Grand potential of free fermions on the simple cubic lattice with second neighbours at T = 1

The infinite simple cubic lattice with second neighbours has a site at each integer (r₁,r₂,r₃). Sites that differ by (1,0,0), (0,1,0) or (0,0,1) share a bond of type 1, and those that differ by (1,−1,0), (1,1,0), (1,0,−1), (1,0,1), (0,1,−1) or (0,1,1) share a bond of type 2. Spinless fermions hop with the one-particle matrix h, whose elements are −1 on type 1 and −2 on type 2, at zero chemical potential. With Boltzmann's constant 1, bound W = −T ln 2 − Ω, where Ω is the grand potential per site.

Bounds are rounded outwards (lower ones down, upper ones up), and the gaps between them come from the printed numbers.

Over h's eigenvalues ε, Ω = ⟨ε⟩/2 − T⟨ln 2cosh(ε/2T)⟩. So W is the mean of g(x) = ln cosh((1/2)√x) over the spectrum of x = h². As a sum of T ln(1 + x/ν²) over Matsubara frequencies ν, g has derivatives of alternating sign. The largest absolute row sum of h is 30, so x ≤ 900.

Summing the squares in a row of hᵏ gives the diagonal of h²ᵏ.
h²: 12×2² + 6×1² = 54; h⁴: 54² + 12×18² + 6×17² + 6×16² + 8×12² + 24×8² + 36×4² = 13338; h⁶: 528² + 12×456² + 6×399² + 6×240² + 8×222² + 24×174² + 24×159² + 12×108² + 24×78² + 24×60² + 6×49² + 8×48² + 72×24² + 24×12² + 12×8² = 6253380.

For k = 0, 1, …, the moments mₖ = ⟨xᵏ⟩ begin 1, 54, 13338, 6253380, 3670495290, 2387537418924. The means of (900 − x)xᵏ begin 846, 35262, 5750820, 1957546710, 915908342076.

A Gauss, Radau or Lobatto rule replaces the spectrum by a few weighted nodes with the same moments up to order K, fixing none, one or both ends of x's range as nodes. The others are the roots of a polynomial that is orthogonal under the weight which vanishes at those ends. The rule integrates a Hermite interpolant of g, whose remainder has one sign, so rules with a node at 0 give lower bounds and the others upper bounds.
K = 1: Lobatto gives (47/50) g(0) + (3/50) g(900), so W ≥ 0.858.
   Gauss gives g(54), so W ≤ 2.982.
K = 2: Radau gives (193/247) g(0) + (54/247) g(247), so W ≥ 1.566.
   Radau gives 0.98565 g(1959/47) + 0.01435 g(900) ≈ 2.5001 + 0.2053, so W ≤ 2.706.
K = 3: Lobatto gives 0.6998 g(0) + 0.2934 g(163.1) + 0.006832 g(900) ≈ 0 + 1.6701 + 0.0977, so W ≥ 1.767.
   Gauss, from the roots of 579x² − 307396x + 8876682, gives 0.95027 g(30.646) + 0.04973 g(500.3) ≈ 1.9754 + 0.5217, so W ≤ 2.498.
K = 4: Radau, from the roots of x² − 718.4814x + 61661.58, gives 0.58710 g(0) + 0.38813 g(99.640) + 0.024766 g(618.84) ≈ 0 + 1.668 + 0.291, so W ≥ 1.959.
   Radau, from the roots of x² − 401.266x + 9927.45, gives 0.926260 g(26.4889) + 0.07026 g(374.8) + 0.003481 g(900) ≈ 1.7469 + 0.6314 + 0.0498, so W ≤ 2.429.

Gaps are relative to the last row's midpoint, W ≈ 2.22, and some odd K are skipped.
K | W ≥ | W ≤ | gap/W
5 | 2.036 | 2.365 | 15%
6 | 2.102 | 2.333 | 10%
7 | 2.134 | 2.302 | 7.6%
8 | 2.159 | 2.283 | 5.6%
10 | 2.185 | 2.255 | 3.2%
12 | 2.199 | 2.240 | 1.8%
14 | 2.208 | 2.232 | 1.1%
These rules and 14 exact moments took 0.2 s. The high-temperature series begins 27/4 − 2223/32 + 34741/16 − 99045111/1024 ≈ −94615, with growing terms. Over a range of T, K = 8 gives:
T | W ≥ | W ≤
4 | 1.23590 | 1.23649
2 | 1.765 | 1.788
1 | 2.159 | 2.283
1/2 | 2.373 | 2.613
1/4 | 2.480 | 2.786

Now reverse the hopping's sign on the (0,1,−1) bonds.
h²: 12×2² + 6×1² = 54; h⁴: 54² + 4×18² + 2×17² + 2×16² + 4×12² + 28×8² + 40×4² + 8×2² + 4×1² = 8346.
The moments become 1, 54, 8346, 1964100, 576150330, 191944881324, …, first differing at m₂. With the same K for both models, it takes K = 8 to prove that this lowers Ω, by W ≥ 2.304 against the old bound, W ≤ 2.283.